Partition function of an Ising spin glass on a 3×5 patch of the triangular lattice

Spins σ = ±1 on sites a to o have H = −ΣJσσ′ over 30 bonds.
J = 1: ab, af, ag, bc, bg, bh, cd, ch, ci, de, di, dj, ej, fk, fl, gh, hm, hn, ij, in, io, kl, lm, no
J = −1: fg, gl, gm, hi, jo, mn
Bound ln Z at kT = 2.

Bounds are rounded outwards (lower ones down, upper ones up), and the gaps between them come from the printed numbers.

As a trial state, keep only the tree ab, bc, bg, bh, cd, di, dj, ej, fk, fl, gl, in, lm, no. Correlations multiply along it, with t = tanh(1/2) = 0.4621, so the other bonds' J⟨σσ⟩ are: af via bgl, −t⁴; ag via b, t²; ch via b, t²; ci via d, t²; de via j, t²; fg via l, t²; gh via b, t²; gm via l, t²; hi via bcd, −t⁴; hm via bgl, −t⁴; hn via bcdi, t⁵; ij via d, t²; io via n, t²; jo via din, −t⁴; kl via f, t²; mn via lgbcdi, t⁷. Gibbs–Bogoliubov adds (10t² − 4t⁴ + t⁵ + t⁷)/T to 15 ln 2 + 14 ln cosh(1/2), so ln Z ≥ 13.068. Retuning the tree's correlations gives 13.665, with dj moving most, to 0.80.

If a random tree contains each bond with probability ρ, then H is the mean of tree models with couplings J/ρ, and convexity bounds ln Z from above. With the three trees
af, bg, ch, de, dj, fl, gh, hi, hm, ij, in, io, kl, lm
ag, bc, cd, ci, ej, fg, fk, gl, gm, hn, in, jo, mn, no
ab, bg, bh, ch, de, di, fg, hi, hm, io, jo, kl, lm, mn
equally likely, ln Z ≤ 15 ln 2 + 6 ln cosh(3/2) + 8 ln cosh(3/4) ≤ 17.596. Over all 2,844,577 spanning trees, ρ is the effective resistance: it runs from about 0.39 on gh to about 0.61 on de. The unrounded values give 17.319.

Any n sites can hold Σρ ≤ n − 1, and within that limit the best ρ evens out |J|/ρ. Taking the densest part each time, and then contracting it, gives the bonds among a, b, c, d, f, g, h, i, j, l, m, n, o, with Σ|J| = 26 for twelve tree bonds; then de, ej, fk, kl, with Σ|J| = 4 for two tree bonds. So ln Z ≤ 15 ln 2 + 12 ln cosh(13/12) + 2 ln cosh(1) ≤ 17.249, whatever the signs.

Splitting Z by the relative signs of some spins merges them into one, which feels the sum of their fields. Each line bounds one branch's ln Z with its own best ρ, after any constant ΣJσσ′/T among the merged spins.
h = m: field b + c − i + l; 1/2 + 14 ln 2 + 13 ln cosh(25/26) ≤ 15.4666
h = −m: field b + c + 2g − i − l + 2n; −1/2 + 14 ln 2 + 11 ln cosh(25/22) + 2 ln cosh(1) ≤ 16.0257
h = m = c: field 2b + d + l; 1 + 13 ln 2 + 6 ln cosh(1) + 5 ln cosh(9/10) + ln cosh(1/2) ≤ 14.5329
h = m = −c: field −d − 2i + l; 13 ln 2 + 6 ln cosh(1) + 5 ln cosh(9/10) + ln cosh(1/2) ≤ 13.5329
h = −m = c: field 2b + d + 2g − l + 2n; 13 ln 2 + 2 ln cosh(5/4) + 3 ln cosh(7/6) + 7 ln cosh(1) ≤ 15.0171
h = −m = −c: field −d + 2g − 2i − l + 2n; −1 + 13 ln 2 + 2 ln cosh(5/4) + 3 ln cosh(7/6) + 7 ln cosh(1) ≤ 14.0171
h = m = c = i: field 2b + 2d + j + l + n + o; 1 + 12 ln 2 + 11 ln cosh(1) ≤ 14.0894
h = m = c = −i: field 2b − j + l − n − o; 1 + 12 ln 2 + 6 ln cosh(1) + 3 ln cosh(5/6) + 2 ln cosh(3/4) ≤ 13.3766
h = m = −c = i: field j + l + n + o; −1 + 12 ln 2 + 5 ln cosh(9/10) + 3 ln cosh(5/6) + 2 ln cosh(3/4) + ln cosh(1/2) ≤ 10.6932
h = m = −c = −i: field −2d − j + l − n − o; 1 + 12 ln 2 + 5 ln cosh(1) + 5 ln cosh(9/10) + ln cosh(1/2) ≤ 13.4060
h = −m = c = i: field 2b + 2d + 2g + j − l + 3n + o; 12 ln 2 + ln cosh(3/2) + 2 ln cosh(5/4) + 6 ln cosh(7/6) + 2 ln cosh(1) ≤ 14.7087
h = −m = c = −i: field 2b + 2g − j − l + n − o; 12 ln 2 + 2 ln cosh(5/4) + 3 ln cosh(7/6) + ln cosh(1) + 3 ln cosh(5/6) + 2 ln cosh(3/4) ≤ 13.1774
h = −m = −c = i: field 2g + j − l + 3n + o; −2 + 12 ln 2 + ln cosh(3/2) + 8 ln cosh(1) + 2 ln cosh(3/4) ≤ 11.1600
h = −m = −c = −i: field −2d + 2g − j − l + n − o; 12 ln 2 + 11 ln cosh(1) ≤ 13.0894
The table sums Z over these branches and those of further splits, giving each its own retuned tree for the lower bound. The spins are picked greedily for the upper bound, in an untimed search. Gaps are relative to ln Z − 15 ln 2, which by enumeration is 3.813.
spins merged | ln Z ≥ | ln Z ≤ | gap | time
hm | 13.784 | 16.478 | 71% | 0.2 s
hmc | 13.895 | 15.811 | 50% | 0.2 s
hmci | 13.906 | 15.639 | 45% | 0.5 s
hmcio | 13.999 | 15.075 | 28% | 0.8 s
hmciog | 14.061 | 14.905 | 22% | 1 s
hmcioga | 14.118 | 14.342 | 5.9% | 2 s
hmciogal | 14.124 | 14.332 | 5.5% | 4 s

Of 16 rings of 3 bonds, afg, chi, ghm, hin, hmn and ijo are frustrated; of 18 rings of 4 bonds, 9 are frustrated. Enumeration gives the levels −22 (×2), −20 (×4), −18 (×30), −16 (×84), … and ln Z = 14.210. Bethe's choice ρ = 1 gives 14.001, which the bounds already show to be too low. At other temperatures, without branching, ln Z is bounded as follows.
T | tree ≥ | exact | reweighted ≤
8 | 10.53 | 10.64 | 10.90
4 | 11.04 | 11.38 | 12.32
1 | 23.10 | 23.23 | 30.89
1/2 | 44.73 | 44.73 | 60.70